Bounds on the magnetization of the Hubbard model on the two-leg ladder at n = 1

Spin-½ electrons move on an infinite one-dimensional lattice with sites A and B in each cell. Each cell's bonds, with the far end's cell offset in brackets, are of two types:
  α (legs): A–A(1), B–B(1), with t = 1
  β (rungs): A–B, with t = 0.5
Each site has three bonds.

  H = −Σ_bonds t T_ij + Σ_sites (U/2) q_i²,

with T_ij = Σ_σ (c†_iσ c_jσ + h.c.) and q_i = n_i − 1. Here U = 4. There is n = 1 electron per site. Let m be twice the total Sᶻ per site, and e(m) the lowest energy per site at that m. How large can m be in a ground state, with and without a field term −b m?

Bounds are rounded outwards (lower ones down, upper ones up), the lines' intercepts down and trial values Φ up. Percentages come from the printed numbers, and the percentage of saturation is rounded up.

Lower bounds come from Anderson's argument. In a symmetry-averaged state equivalent terms have equal means, so one cell of H − 2bSᶻ has the same mean as any cluster operator h with the same total coefficient for each type of term. That mean is at least the lowest level of h over all particle numbers. All sites are equivalent. The coefficients are optimized on the sites A0 A1 B1 A2, and then on A0 B0 A1 B1 A2 B2 A3 B3, there with T_ij and S_i·S_j allowed on further pairs (S_i the spin at i), in 8 s a point. Sites are named by position, so B1 is site B of cell 1. Upper bounds are from matrix-product states of bond dimension up to 56. The gap between the two is given relative to the energy 0.597 that the lowest trial state gains over uncorrelated sites, filled at random so as to minimize just the on-site terms. These have energy 0.

At m = 1/4, with sites numbered from 1 as listed, the coefficients on four sites, at b = 0.25, round to
  h = −2(T_12 + T_24)/2 − 0.5 T_23 + 0.77(q_1² + q_4²)/2 + 3.25 q_2² − 0.02 q_3² − 0.17(Sᶻ_1 + Sᶻ_4)/2 − 0.83 Sᶻ_2.
With 0, 1, 2, … electrons the lowest levels are about 4.00, −0.25, −1.41, −1.658, −1.658, −1.658, −1.41, −0.25, 4.00. The proved minimum gives e ≥ [−1.6580 + 0.25 × 0.5]/2 ≥ −0.767.

At m = 3/4, the coefficients on four sites, at b = 1.29, round to
  h = −2(T_12 + T_24)/2 − 0.5 T_23 + 1.18(q_1² + q_4²)/2 + 2.78 q_2² + 0.04 q_3² − 2.11(Sᶻ_1 + Sᶻ_4)/2 − 2.58 Sᶻ_2 − 0.47 Sᶻ_3.
The levels are about 4.00, −0.69, −1.80, −2.44, −2.581, −2.44, −1.80, −0.69, 4.00. The proved minimum gives e ≥ [−2.5813 + 1.29 × 1.5]/2 ≥ −0.324. A separate certificate, not shown, has less rounded coefficients, and its own minimum over all particle numbers gives −0.323.

The table's other lower bounds, including all those on 8 sites, come from separate certificates that are not shown. Unless stated otherwise, what follows uses the better lower bound in each row. Full polarization is m = 1. Each certificate holds at every m, as a line of slope b below e(m).
m | lower bound, 4 sites | lower bound, 8 sites | upper bound | gap | the better bound's line
0 | −0.795 | −0.693 | −0.597 | 16% | −0.693
1/4 | −0.767 | −0.631 | −0.547 | 14% | −0.746 + 0.457m
1/3 | −0.741 | −0.587 | −0.512 | 13% | −0.785 + 0.592m
1/2 | −0.646 | −0.474 | −0.421 | 8.9% | −0.844 + 0.74m
2/3 | −0.431 | −0.346 | −0.307 | 6.5% | −0.885 + 0.808m
3/4 | −0.323 | −0.276 | −0.241 | 5.9% | −1.093 + 1.089m
The fully polarized state is a single product state, with e(1) = 0 exactly.

Without a field, no line may lie above a trial energy at the ground state's m. Here the state with m = 0 reaches −0.597, so m ≤ (−0.597 + 0.785)/0.592 ≤ 0.32. That is 32% of saturation at most. The lattice is bipartite with equal sublattices and half filled, so by Lieb's theorem finite periodic samples of even length have singlet ground states. By convexity and spin reversal e(0) is the minimum, so full polarization costs at least 0.000 + 0.597 = 0.597 and at most 0.000 + 0.693 = 0.693 per site. To beat the state with m = 3/4, saturation needs b ≥ (0.000 + 0.241)/0.25 ≥ 0.964.

In a field, m minimizes e − bm. A line a + sm and a trial value Φ of e − bm then require a + (s − b)m ≤ Φ.
  At b = 0.2 the state with m = 0 reaches −0.597, so m ≤ (−0.597 + 0.844)/(0.74 − 0.2) ≤ 0.46.
  At b = 0.4 the state with m = 1/4 reaches −0.647, so m ≤ (−0.647 + 0.844)/(0.74 − 0.4) ≤ 0.58.
  At b = 0.7 the state with m = 2/3 reaches −0.773, so m ≥ (−0.773 + 0.693)/(0 − 0.7) ≥ 0.11 and m ≤ (−0.773 + 1.093)/(1.089 − 0.7) ≤ 0.83.
  At b = 0.9 the state with m = 3/4 reaches −0.916, so m ≥ (−0.916 + 0.844)/(0.74 − 0.9) ≥ 0.45 and m ≤ (−0.916 + 1.093)/(1.089 − 0.9) ≤ 0.94.

Convexity also brackets the field that holds a given m between chords (lower limits under 0.01 are left out):
  m = 1/4: b ≤ (−0.307 + 0.631)/(5/12) ≤ 0.78
  m = 1/3: b ≥ (−0.587 + 0.597)/(1/3) ≥ 0.03 and b ≤ (−0.241 + 0.587)/(5/12) ≤ 0.84
  m = 1/2: b ≥ (−0.474 + 0.547)/0.25 ≥ 0.29 and b ≤ (−0.241 + 0.474)/0.25 ≤ 0.94
  m = 2/3: b ≥ (−0.346 + 0.512)/(1/3) ≥ 0.49 and b ≤ (0.000 + 0.346)/(1/3) ≤ 1.04
  m = 3/4: b ≥ (−0.276 + 0.421)/0.25 ≥ 0.58 and b ≤ (0.000 + 0.276)/0.25 ≤ 1.11